Frustrated array of π junctions on the maple-leaf lattice: moment bootstrap

On the infinite maple-leaf lattice (the 3.3.3.3.6 tiling, whose bonds form disjoint hexagons, disjoint triangles and dimers), each site has a phase θ and an integer charge n = −i∂/∂θ. A site has 2 hexagon bonds, 2 triangle bonds and 1 dimer bond. With θ_ij = θ_i − θ_j,
H = ½ Σ n_i² + (3/2) Σ_hexagon cos θ_ij + ¾ Σ_triangle cos θ_ij + 3 Σ_dimer cos θ_ij.
Bound the ground-state energy per site, e.

Bounds and proved ranges are rounded outwards (lower ends down, upper ends up). Gaps come from the rounded bounds.

A first lower bound is an uncertainty relation. Let C + iS = −(3/2) Σ_hexagon exp i(θ − θ_j) − ¾ Σ_triangle exp i(θ − θ_j) − 3 exp i(θ − θ_dimer) around a site, so that C² + S² ≤ 225/4. For A = n − i(1/4)S, A†A ≥ 0 reads n² ≥ ¼C − (1/16)S². A site's energy is at least ½n² − ½C ≥ (1/32)C² − (3/8)C − 225/128, so e ≥ −369/128.

Trial states give the upper bounds −1.252 from a mean-field product with |⟨exp iθ⟩| = 0.87; −1.327 from a product of clusters of 4 sites.

The bootstrap works with the moments of a large periodic lattice's ground state, which stays a ground state when averaged over the space group, complex conjugation, the global phase and (θ, n) → (−θ, −n). Let 1 be a neighbour of site 0 across a hexagon bond, 2 be a neighbour across a triangle bond and 3 be a neighbour across a dimer bond, with a prime for another such neighbour, and average over the choices. Products are Weyl-ordered. Then
e = ½⟨n²⟩ + (3/2)⟨cos(θ₀ − θ₁)⟩ + ¾⟨cos(θ₀ − θ₂)⟩ + (3/2)⟨cos(θ₀ − θ₃)⟩.
Minimizing this under constraints that the ground state obeys gives a lower bound. For any operators O, the matrix ⟨O†O′⟩ is positive (positivity), and ⟨[H, O]⟩ = 0 (stationarity). As no O can lower the energy, the matrix G(O, O′) = ½⟨O†[H, O′] + O′†[H, O]⟩ is positive too (stability). For example,
⟨[H, n₀ exp i(θ₀ − θ₁)]⟩ = 3/4 + ¾⟨cos(θ₁ − θ₁′)⟩ + ¾⟨cos(θ₁ − θ₂)⟩ + (3/2)⟨cos(θ₁ − θ₃)⟩ − ⟨n₀n₁ cos(θ₀ − θ₁)⟩ + ⟨n₀² cos(θ₀ − θ₁)⟩ − ¾⟨cos(2θ₀ − 2θ₁)⟩ − ¾⟨cos(2θ₀ − θ₁ − θ₁′)⟩ − ¾⟨cos(2θ₀ − θ₁ − θ₂)⟩ − (3/2)⟨cos(2θ₀ − θ₁ − θ₃)⟩ = 0
⟨[H, n₀ exp i(θ₀ − θ₂)]⟩ = 3/8 + (3/2)⟨cos(θ₁ − θ₂)⟩ + (3/8)⟨cos(θ₂ − θ₂′)⟩ + (3/2)⟨cos(θ₂ − θ₃)⟩ − ⟨n₀n₂ cos(θ₀ − θ₂)⟩ + ⟨n₀² cos(θ₀ − θ₂)⟩ − (3/8)⟨cos(2θ₀ − 2θ₂)⟩ − (3/2)⟨cos(2θ₀ − θ₁ − θ₂)⟩ − (3/8)⟨cos(2θ₀ − θ₂ − θ₂′)⟩ − (3/2)⟨cos(2θ₀ − θ₂ − θ₃)⟩ = 0
G(n, n) = −(3/2)⟨cos(θ₀ − θ₁)⟩ − ¾⟨cos(θ₀ − θ₂)⟩ − (3/2)⟨cos(θ₀ − θ₃)⟩
G(exp(iθ), exp(iθ)) = 1/2
G(n exp(iθ), n exp(iθ)) = 1/8 + (3/2)⟨n²⟩ − (3/2)⟨cos(θ₀ − θ₁)⟩ − ¾⟨cos(θ₀ − θ₂)⟩ − (3/2)⟨cos(θ₀ − θ₃)⟩
G(exp(iθ), n exp(iθ)) = 1/4 + ⟨n²⟩

The first rung is positivity for the operators 1, n₀, and n_j and exp ±iθ_0j for the 5 neighbours j of site 0. Later rungs add stationarity and stability, which grow with the moments in use, and these groups of operators (not counting any that the first rung has):
phases (30 operators): exp iθ within three steps
far (41 operators): n and exp iθ_ij on bonds with an end within one step
two-step (38 operators): exp iθ_ik for two-step paths ijk that contain site 0
doubles (10 operators): exp 2iθ_ij on bonds at site 0
kicks (32 operators): exp iθ_i times 1, n_i, n_j or exp iθ_ij on the same bonds
currents (20 operators): n_i exp ±iθ_ij there
Each dual certificate is checked in interval arithmetic. Its residual is controlled by a priori bounds from ⟨n²⟩ ≤ 7.6, which holds because e is at most the energy of n = 0.

Each row keeps the earlier constraints. Where there was a choice, the first column shows the gap that each candidate would leave, and the best was taken. Gaps to −1.327 are relative to the best trial state's gain over the state n = 0, which is 1.327.
gap if added | added | moments | largest matrix | e ≥ | gap | seconds (other candidates excluded)
– | first rung | 30 | 17 | −1.487 | 12% | 0.02
phases 12%, far 11%, two-step 10%, doubles 11%, kicks 7.7%, currents 7.6%, stationarity 12%, stability 12% | currents | 145 | 37 | −1.428 | 7.6% | 0.04
phases 7.6%, far 5.4%, two-step 5.4%, doubles 7.3%, kicks 7.5%, stationarity 7.5%, stability 7.4% | two-step | 402 | 75 | −1.398 | 5.4% | 0.2
phases 5.4%, far 5.0%, doubles 4.7%, kicks 5.3%, stationarity 5.3%, stability 5.4% | doubles | 562 | 85 | −1.390 | 4.7% | 0.3
phases 4.7%, far 4.3%, kicks 4.7%, stationarity 4.7%, stability 4.7% | far | 940 | 118 | −1.384 | 4.3% | 0.9
phases 4.3%, kicks 4.3%, stationarity 4.2%, stability 4.2% | stationarity | 940 | 118 | −1.383 | 4.2% | 1
phases 4.2%, kicks 4.2%, stability 4.1% | stability | 2376 | 118 | −1.381 | 4.1% | 11
phases 4.1%, kicks 4.1% | phases | 2407 | 118 | −1.381 | 4.1% | 13
– | kicks | 3218 | 118 | −1.381 | 4.1% | 28
The last rung has 418 stationarity equations. Its gap is 5.3% without currents, 4.4% without far, 4.4% without doubles, 4.2% without stability, 4.2% without stationarity and still 4.1% without any one of two-step, phases or kicks.

Some optimal moments of the first and last rungs follow. They are uncertified, and quantities at an optimum use their unrounded values. Extremizing a moment on the last rung, with the energy held below the best trial state's, proves a range for it. A dash marks a first-rung moment that isn't in e, or a range that wasn't calculated.
moment | first rung | last rung | proved range
⟨n²⟩ | 0.62 | 0.81 | 0.70 to 0.95
⟨cos(θ₀ − θ₁)⟩ | −0.67 | −0.73 | −0.77 to −0.55
⟨cos(θ₀ − θ₂)⟩ | 0.38 | 0.66 | 0.20 to 0.72
⟨cos(θ₀ − θ₃)⟩ | −0.717 | −0.789 | –
⟨n₀n₁⟩ | – | −0.178 | –
⟨cos(2θ₀ − 2θ₁)⟩ | – | 0.283 | –
At the last optimum, G(exp(iθ), n exp(iθ))² ≤ G(exp(iθ), exp(iθ)) G(n exp(iθ), n exp(iθ)) reads 1.06² ≤ 0.500 × 3.13. In all, −1.381 ≤ e ≤ −1.327. Fitted to the last rung's moments, the operator A ≈ n₀ + 0.67i Σ_hexagon sin θ_0j + 0.017i Σ_triangle sin θ_0j + 1.15i Σ_dimer sin θ_0j + 0.1i Σ_hexagon sin 2θ_0j + 0.033i Σ_triangle sin 2θ_0j + 0.17i Σ_dimer sin 2θ_0j has ⟨A†A⟩ = 0.017 before rounding, against 0.81 for its first term alone, so its square is a nearly tight constraint.

With currents, two-step, doubles, far and stationarity added, at other Josephson couplings:
factor | e ≥ | trial state's e | ⟨n²⟩
1/4 | −0.184 | −0.142 | 0.13 to 0.45
1/2 | −0.539 | −0.493 | 0.36 to 0.69
2 | −3.243 | −3.157 | 1.10 to 1.50
4 | −7.20 | −7.05 | 1.65 to 2.20